Weighted clusters for the spin-1/2 Heisenberg model on the Cairo pentagonal lattice with the diagonals of its pentagons, J = (1, 1, 1, 1, 1)

Spins 1/2 sit on the infinite Cairo pentagonal lattice with the diagonals of its pentagons. Its 2D cell has six sites (A1, A2, B1 to B4), and B3(0,1) is B3 shifted by (0,1) cells. Each cell's 30 bonds form five symmetry classes:
class 1, J₁ = 1: A1–B1, A1–B2, A1–B3(0,1), A1–B4(1,0), A2–B1(−1,0), A2–B2, A2–B3, A2–B4(0,−1) (making a connected net)
class 2, J₂ = 1: B1–B3, B2–B4 (making dimers)
class 3, J₃ = 1: A1–A2, A1–A2(1,0), A1–A2(0,1), A1–A2(1,1) (diagonals, making a connected net)
class 4, J₄ = 1: B1–B2, B1–B2(1,0), B1–B4(1,0), B1–B4(1,−1), B2–B3, B2–B3(0,1), B3–B4(0,−1), B3–B4(1,−1) (diagonals, making a connected net)
class 5, J₅ = 1: A1–B1(0,1), A1–B2(1,0), A1–B3, A1–B4, A2–B1, A2–B2(0,−1), A2–B3(−1,0), A2–B4 (diagonals, making a connected net)
H = Σ J Sᵢ·Sⱼ counts each bond once, with ħ = 1. Bound the ground-state energy per site, e.

Bounds are rounded outwards (lower ones down, upper ones up). Unless stated otherwise, gaps and percentages come from the printed numbers.

Let c₁, c₂, c₃, c₄, c₅ be the means of ⟨S·S⟩ over each class. Then e = (4/3)c₁ + (1/3)c₂ + (2/3)c₃ + (4/3)c₄ + (4/3)c₅. Adding angular momenta shows 4c₄ ≥ −3/2 on a four-arm star (B1, B2, B2(1,0), B4(1,0), B4(1,−1)), c₃ + 2c₅ ≥ −3/4 on a triangle (A1, A2, B4) and 4c₁ + c₂ + c₃ + 2c₄ + 2c₅ ≥ −3/2 on a 5-site simplex (A1, A2, B1, B2, B3). Multiplying by 1/6, 1/3 and 1/3 and summing gives e ≥ −1.0000.

Any state bounds e from above. These repeat a unit along the given cell vectors, perhaps with commuting or disjoint gates on top, so that interval arithmetic can evaluate them on the infinite lattice.
optimized unit | repeated by | e ≤
18 unentangled spins | (1,0) (0,3) | −0.4418
18 spins with 90 commuting gates exp(−iθSᶻSᶻ), one a bond, in local axes | (1,0) (0,3) | −0.5831
one 12-site cluster | (1,1) (1,−1) | −0.5529
one 12-site cluster joined by three 4-site gates | (1,1) (1,−1) | −0.5905

For Anderson's cluster bound, spread one cell's total couplings, 8 for c₁, 2 for c₂, 4 for c₃, 8 for c₄ and 8 for c₅, over the matching terms in a cluster, to make an operator W. Averaged over its symmetry copies, ⟨W⟩ = 6e in the ground state, so e ≥ λ/6 for its lowest eigenvalue λ. The weights can be tuned, and other terms added with weights that cancel over equivalent places, since neither changes that average. These are six of 48 clusters tried with tuned weights, each the best trade-off of bound and simplicity in its size range, except V, picked as a weaker contrast:
I, B1 with six of its nine neighbours: B1, A1, A2(1,0), B2(1,0), B4(1,0), A2, A1(0,−1)
II, a tetrahedron with five of its 15 neighbours: A1, B1, B2, B3, A2, A2(1,0), B4(1,0), B2(1,0), A1(0,−1)
III, a tetrahedron with seven of its 15 neighbours: A1, B1, B2, B3, A2, A2(1,0), B4(1,0), B2(1,0), A1(0,−1), B4(1,−1), B4
IV, a tetrahedron with nine of its 15 neighbours: A1, B1, B2, B3, A2, A2(1,0), B4(1,0), B2(1,0), B4, B3(0,1), A1(0,−1), B4(1,−1), A2(1,1)
V, A1 with its twelve neighbours: A1, B1, B2, B3(0,1), B4(1,0), B3, B4, B1(0,1), B2(1,0), A2, A2(1,0), A2(0,1), A2(1,1)
VI, a class-2 bond with its ten neighbours and four further sites: B1, B3, B2, B4(1,−1), A1, A2, A1(0,−1), A2(1,0), B2(1,0), B2(0,−1), B4(1,0), B4(0,−1), A1(1,0), A2(0,−1), A1(−1,−1), A2(1,1)

The table has certified lower bounds on e, with the number of free weights in brackets. The gap is from a row's best bound to the best trial state's energy, relative to that energy's magnitude, 0.5905.
cluster | sites | bonds by class | equal weights | tuned weights | added pair terms | added four-site terms | gap | seconds
I | 7 | 4+1+4+2+4 | −1.1129 | −0.9372 (4) | none free | none free | 59% | <0.1
II | 9 | 8+2+4+4+6 | −0.9776 | −0.8404 (19) | −0.8396 (24) | not run | 42% | 0.2
III | 11 | 10+3+4+6+8 | −0.9410 | −0.7883 (26) | −0.7857 (39) | not run | 33% | 1
IV | 13 | 12+3+5+9+10 | −0.9009 | −0.7666 (34) | −0.7596 (58) | not run | 29% | 9
V | 13 | 12+4+4+8+12 | −0.8892 | −0.7790 (5) | −0.7785 (6) | not run | 32% | 2
VI | 16 | 16+3+10+8+12 | −0.9027 | −0.7540 (10) | −0.7504 (13) | not run | 27% | 24
On VI, tuned weights close 48% of the gap from −0.9027 and added pair terms 1.2%.

Number the sites of VI from 1 to 16. Each row's terms share its weight evenly.
for | terms | equal weight | mean in a ground state of that W | tuned weight
c₁ | 1–5, 1–8, 2–6, 2–7 | 2 | 0.065 | 4.14
c₁ | 3–5, 3–6, 4–7, 4–8 | 2 | −0.058 | 2.43
c₁ | 5–11, 6–12, 7–10, 8–9 | 2 | −0.142 | 1.4
c₁ | 9–13, 10–14, 11–16, 12–15 | 2 | −0.284 | 0.03
c₂ | 1–2 | 2/3 | 0.125 | 1.17
c₂ | 9–11, 10–12 | 4/3 | 0.233 | 0.83
c₃ | 5–6, 7–8 | 0.8 | −0.419 | 1.21
c₃ | 5–8, 6–7 | 0.8 | −0.296 | 1.61
c₃ | 5–16, 6–15, 7–14, 8–13 | 1.6 | −0.086 | 1.08
c₃ | 13–16, 14–15 | 0.8 | 0.101 | 0.1
c₄ | 1–3, 1–4, 2–3, 2–4 | 4 | −0.365 | 4.21
c₄ | 1–9, 1–11, 2–10, 2–12 | 4 | −0.308 | 3.79
c₅ | 1–6, 1–7, 2–5, 2–8 | 8/3 | −0.049 | 5.22
c₅ | 5–9, 6–10, 7–12, 8–11 | 8/3 | −0.104 | 2.12
c₅ | 9–16, 10–15, 11–13, 12–14 | 8/3 | −0.465 | 0.66
Equal weights let c₅ be −0.465 on 9–16 but −0.049 on the equivalent 1–6. Tuning gives these two terms the weights 0.17 and 1.3, and both means become −0.146 in a mixture of the tuned W's lowest states. For total Sᶻ = 0, 1, 2, 3, 4, W's lowest levels are −4.5256, −4.5256, −4.5239, −4.3293, −4.0808, and no other sector goes below the least of them. With these rounded weights, interval Cholesky factorization proves W ≥ −4.5256, so e ≥ −0.7543. The table's −0.7540 comes from a separate certificate, with the weights tuned to seven decimals.

That optimum still tells apart operators that the lattice makes equivalent. Added terms equalize the sets (a) and (b) in turn, each the best of up to four tried, using two of the three further free weights.
set | added terms | mean just before its turn | weight
(a) | S·S on 3–15, 3–16, 4–13, 4–14 | −0.057 | −0.39
(a) | S·S on 5–12, 6–11, 7–9, 8–10 | 0.049 | 0.39
(b) | S·S on 1–13, 1–16, 2–14, 2–15 | 0.050 | −0.46
(b) | S·S on 3–7, 3–8, 4–5, 4–6 | 0.071 | 0.46
The 15 earlier weights are now 4.17, 2.23, 1.52, 0.08, 1.18, 0.82, 1.21, 1.59, 1.08, 0.12, 4.23, 3.77, 5.34, 2, 0.66. With this rounding, W ≥ −4.5033, so e ≥ −0.7506, a gain of 0.0037. With unrounded weights, the two steps bring 77% and 23% of the gain. The table's −0.7504 comes from a separate certificate, with all 13 free weights tuned to seven decimals.

The best lower bound is the table's entry for VI with added pair terms, whose certificate isn't printed. So −0.7504 ≤ e ≤ −0.5905, which is 0.1487 to 0.3086 below the unentangled state's −0.4418.
uncertified mean | optimum of cluster VI | best trial state | difference × coefficient in e
c₁ | −0.0131 | −0.0378 | −0.0329
c₂ | 0.0894 | 0.2009 | 0.0372
c₃ | −0.2788 | −0.2572 | 0.0144
c₄ | −0.2878 | −0.2797 | 0.0108
c₅ | −0.1448 | −0.0470 | 0.1304
The last column adds up to 0.1599, which is cluster VI's gap.

Retuning cluster IV, without added terms, at other values of J₂ gives these bounds, beside some of its uncertified means:
J₂ | e ≥ | c₂
0.25 | −0.8036 | 0.19
0.5 | −0.7884 | 0.17
0.75 | −0.7755 | 0.13
1.25 | −0.7623 | 0.02
1.5 | −0.7628 | −0.04
2 | −0.7915 | −0.39
Used as a trial state at another J₂, the original ground state has energy e + ((1/3)c₂)(J₂ − 1), which can't be below that row's bound. Since e ≤ −0.5905, J₂ = 2 gives c₂ ≥ (−0.7915 + 0.5905)/(1/3) ≥ −0.603.